The order of the low levels of C₃¹⁶⁺ (line, R = 1 bohr)

Two electrons move in the continuum around fixed nuclei: C(1), C(2) and C(3) lie on a line in that order, with spacing R, where R = 1. In atomic units Ĥ = h₁ + h₂ + 1/r₁₂, with h = −∇²/2 − 6/r_C(1) − 6/r_C(2) − 6/r_C(3). Energies omit the nuclear repulsion, 2·36/1 + 36/2 = 90. The point group is D∞h, of whose rotations about the z axis only multiples of 45° are used to sort the states. Levels are numbered 1¹Σg⁺, 2¹Σg⁺, … in each sector. How much of their order can be proved?

Bounds are rounded outwards (lower ones down, upper ones up). Gaps come from the printed numbers.

The states of h below −7.8 are counted by the eigenvalues above 1 of its Birman–Schwinger kernel. Expanding that in 1950 Sturmians, with a bound on the rest, shows that eigenvalue number 25 is at most 0.973, so there are only 24: 6×σg + 4×σu + 3×πu + 2×πg + δg + δu. Gaussian orbitals |i⟩ approximate those, and πg + 2×πu + 3×σg + 2×σu more allow for correlation. Bounds on their residuals prove h ≥ Σ eᵢ|i⟩⟨i| − 7.8(1 − P), where P projects on all 35. These are the main ones used below, with their radius about the centre of charge, their mean inverse distance from each kind of centre (which shows where they sit) and their e:

orbital | √⟨r²⟩ | ⟨1/r_C(1)⟩ | ⟨1/r_C(2)⟩ | e
1σg | 0.321 | 1.04 | 5.86 | −30.085
1σu | 1.01 | 3.21 | 1.04 | −27.129
2σg | 1.01 | 3.21 | 1.20 | −26.996
2σu | 0.723 | 1.35 | 1.85 | −15.994
1πu | 0.76 | 0.96 | 1.72 | −15.328
3σg | 0.85 | 1.14 | 2.04 | −14.537
1πg | 1.1 | 1.13 | 1.06 | −13.000

Without repulsion a configuration has its bare energy, the sum of its e. A state with an electron outside P is only known to lie above −30.085 − 7.8 = −37.885, a ceiling on every bound from these orbitals. Bazley's projection restores part of the repulsion: by Cauchy–Schwarz, 1/r₁₂ is at least the operator that is (Q r₁₂ Q)⁻¹ on a set Q of configurations and 0 elsewhere, so that replacement lowers every level. Here Q holds all 1225 products, and the true Ĥ in the same space gives upper bounds (41 s). Each gap is relative to the level's distance below the one-electron ion at −30.066.

level | leading configuration (uncertified) | its bare energy | lower | upper | gap
1¹Σg⁺ | (1σg)² 76% | −30.085 − 30.085 = −60.170 | −57.253 | −56.985 | 1.0%
1³Σu⁺ | 1σg 1σu over 99% | −30.085 − 27.129 = −57.214 | −56.213 | −56.172 | 0.16%
1¹Σu⁺ | 1σg 1σu over 99% | −30.085 − 27.129 = −57.214 | −56.155 | −56.109 | 0.18%
1³Σg⁺ | 1σg 2σg over 99% | −30.085 − 26.996 = −57.081 | −56.066 | −56.025 | 0.16%
2¹Σg⁺ | 1σg 2σg 76% | −30.085 − 26.996 = −57.081 | −55.723 | −55.522 | 0.79%
3¹Σg⁺ | (1σu)² 53% | −27.129 − 27.129 = −54.258 | −53.592 | −53.560 | 0.14%
2³Σu⁺ | 1σu 2σg over 99% | −27.129 − 26.996 = −54.125 | −53.591 | −53.561 | 0.13%
2¹Σu⁺ | 1σu 2σg 98% | −27.129 − 26.996 = −54.125 | −51.005 | −50.555 | 2.2%
4¹Σg⁺ | (2σg)² 53% | −26.996 − 26.996 = −53.992 | −50.999 | −50.550 | 2.2%
3³Σu⁺ | 1σg 2σu over 99% | −30.085 − 15.994 = −46.079 | −44.585 | −44.502 | 0.57%
3¹Σu⁺ | 1σg 2σu 98% | −30.085 − 15.994 = −46.079 | −44.381 | −44.182 | 1.4%
1³Πu | 1σg 1πu 99% | −30.085 − 15.328 = −45.413 | −43.998 | −43.941 | 0.41%
1¹Πu | 1σg 1πu 97% | −30.085 − 15.328 = −45.413 | −43.847 | −43.733 | 0.83%
2³Σg⁺ | 1σg 3σg 99% | −30.085 − 14.537 = −44.622 | −43.306 | −43.251 | 0.42%
5¹Σg⁺ | 1σg 3σg 95% | −30.085 − 14.537 = −44.622 | −43.036 | −42.867 | 1.3%
3³Σg⁺ | 1σu 2σu 95% | −27.129 − 15.994 = −43.123 | −42.117 | −42.077 | 0.33%
1³Πg | 1σg 1πg 99% | −30.085 − 13.000 = −43.085 | −42.088 | −42.028 | 0.50%
1¹Πg | 1σg 1πg 97% | −30.085 − 13.000 = −43.085 | −42.087 | −42.023 | 0.54%

The same calculation puts every other level at −42.002 or above, so exactly 8·1 + 2·2 + 6·3 + 2·6 = 42 states lie lower, counting each level's spin and spatial degeneracy. The proved order is 1¹Σg⁺ < 1³Σu⁺ < 1¹Σu⁺ < 1³Σg⁺ < 2¹Σg⁺ < {3¹Σg⁺, 2³Σu⁺} < {2¹Σu⁺, 4¹Σg⁺} < 3³Σu⁺ < 3¹Σu⁺ < 1³Πu < 1¹Πu < 2³Σg⁺ < 5¹Σg⁺ < {3³Σg⁺, 1³Πg, 1¹Πg}, with overlapping enclosures in braces.

Separate Temple–Lehmann bounds with correlated Gaussians narrow 1¹Σg⁺ to [−56.99621, −56.99576], 1³Σu⁺ to [−56.174181, −56.173890], 1¹Σu⁺ to [−56.111822, −56.111660], 2¹Σg⁺ to [−55.53280, −55.53216], 3¹Σg⁺ to [−53.56190, −53.56108] and 4¹Σg⁺ to [−50.5719, −50.5706].

Where one configuration makes up at least half of both a triplet and a singlet of the same symmetry, the best of these enclosures test Hund's rule. The means are those of the pure configuration in each spin:

configuration | levels | ⟨r₁₂⟩ | ⟨1/r₁₂⟩ | singlet − triplet | lower level
1σg 1σu | 1³Σu⁺, 1¹Σu⁺ | 1.05, 1.00 | 1.02, 1.11 | [0.062068, 0.062521] | triplet
1σg 2σg | 1³Σg⁺, 2¹Σg⁺ | 1.03, 1.01 | 1.03, 1.24 | [0.49220, 0.53384] | triplet
1σu 2σg | 2³Σu⁺, 2¹Σu⁺ | 1.95, 0.389 | 0.533, 3.66 | [2.556, 3.036] | triplet
1σg 2σu | 3³Σu⁺, 3¹Σu⁺ | 0.751, 0.689 | 1.59, 1.95 | [0.121, 0.403] | triplet
1σg 1πu | 1³Πu, 1¹Πu | 0.792, 0.735 | 1.50, 1.77 | [0.094, 0.265] | triplet
1σg 3σg | 2³Σg⁺, 5¹Σg⁺ | 0.848, 0.827 | 1.37, 1.81 | [0.215, 0.439] | triplet
1σg 1πg | 1³Πg, 1¹Πg | 1.07, 1.06 | 1.05, 1.07 | [−0.059, 0.065] | undecided